A particle on a graph of five sites and seven bonds with one lead

A particle hops with amplitude −1 along the bonds 1–2, 1–3, 2–3, 2–4, 2–5, 3–4, 3–5, and along semi-infinite chains: one at site 5. The graph's sites have energies ε, and the chains' sites 0. Is the bottom of the spectrum, E₀, a bound state below the band edge −2?
  (a) ε = (−1, 1, 0, 0, 0)
  (b) ε = (0, 0, 0, 0, 0)
  (c) ε = (0, 0, 0, 1, 1)
  (d) ε = (2, 1, 0, 1, 1)

Bounds are rounded outwards (lower ones down, upper ones up). Percentages come from the rounded numbers as printed.

(a) No hopping is positive, so for any positive ψ, H minus the ratios Hψ/ψ is a sum of squares. The least ratio is therefore a lower bound, even if ψ is not normalizable. Let ψ change by a factor x with each step out along a chain, where the ratio is then −x − 1/x. With x = 2/5 and ψ = (9, 8, 10, 6, 7), Hψ on the graph is
  −9 − 8 − 10 = −27, 8 − 9 − 10 − 6 − 7 = −24, −9 − 8 − 6 − 7 = −30, −8 − 10 = −18, −8 − 10 − 14/5 = −104/5
The least ratio is −3 there and −29/10 outside, so E₀ ≥ −3.

For an upper bound, take x = 2/5 and ψ = (8, 7, 9, 5, 6). A chain at site i has the amplitudes ψᵢx, ψᵢx², …, which add ψᵢ²x²/(1 − x²) to the squared norm and −2ψᵢ²x/(1 − x²) to the energy. Over the chains Σψᵢ² = 36, so ⟨H⟩ = [−2(56 + 72 + 63 + 35 + 42 + 45 + 54) − 64 + 49 − 36·(20/21)]/[255 + 36·(4/21)] = −5483/1833 ≤ −2.9912. As that is below −2, the particle binds.

Hence −3 ≤ E₀ ≤ −2.9912, a gap of 0.89% of the trial state's binding energy (2.9912 − 2 = 0.9912). Numerically (uncertified) E₀ ≈ −2.99334, so the lower bound has 76% of the slack.

(b) With x = 2/5 and ψ = (19, 29, 29, 19, 22), Hψ is
  −29 − 29 = −58, −19 − 29 − 19 − 22 = −89, −19 − 29 − 19 − 22 = −89, −29 − 29 = −58, −29 − 29 − 44/5 = −334/5
The least ratio is −89/29 there and −29/10 outside, so E₀ ≥ −89/29 ≥ −3.0690.

For an upper bound, take x = 3/8 and ψ = (5, 8, 8, 5, 6). Over the chains Σψᵢ² = 36, so ⟨H⟩ = [−2(40 + 40 + 64 + 40 + 48 + 40 + 48) − 36·(48/55)]/[214 + 36·(9/55)] ≤ −3.0534. As that is below −2, the particle binds.

Hence −3.0690 ≤ E₀ ≤ −3.0534, a gap of 1.5% of the trial state's binding energy (3.0534 − 2 = 1.0534). Numerically E₀ ≈ −3.0550, so the lower bound has 90% of the slack.

(c) With x = 3/7 and ψ = (12, 17, 17, 9, 10), Hψ is
  −17 − 17 = −34, −12 − 17 − 9 − 10 = −48, −12 − 17 − 9 − 10 = −48, 9 − 17 − 17 = −25, 10 − 17 − 17 − 30/7 = −198/7
The least ratio is −17/6 there and −58/21 outside, so E₀ ≥ −17/6 ≥ −2.8334.

For an upper bound, take x = 2/5 and ψ = (5, 7, 7, 4, 4). Over the chains Σψᵢ² = 16, so ⟨H⟩ = [−2(35 + 35 + 49 + 28 + 28 + 28 + 28) + 16 + 16 − 16·(20/21)]/[155 + 16·(4/21)] = −9350/3319 ≤ −2.8171. As that is below −2, the particle binds.

Hence −2.8334 ≤ E₀ ≤ −2.8171, a gap of 2.0% of the trial state's binding energy (2.8171 − 2 = 0.8171). Numerically E₀ ≈ −2.8202, so the lower bound has 81% of the slack.

(d) With x = 4/7 and ψ = (9, 17, 22, 12, 14), Hψ is
  18 − 17 − 22 = −21, 17 − 9 − 22 − 12 − 14 = −40, −9 − 17 − 12 − 14 = −52, 12 − 17 − 22 = −27, 14 − 17 − 22 − 8 = −33
The least ratio is −26/11 there and −65/28 outside, so E₀ ≥ −26/11 ≥ −2.3637.

For an upper bound, take x = 4/7 and ψ = (3, 6, 8, 4, 5). Over the chains Σψᵢ² = 25, so ⟨H⟩ = [−2(18 + 24 + 48 + 24 + 30 + 32 + 40) + 18 + 36 + 16 + 25 − 25·(56/33)]/[150 + 25·(16/33)] ≤ −2.3403. As that is below −2, the particle binds.

Hence −2.3637 ≤ E₀ ≤ −2.3403, a gap of 6.9% of the trial state's binding energy (2.3403 − 2 = 0.3403). Numerically E₀ ≈ −2.3429, so the lower bound has 89% of the slack.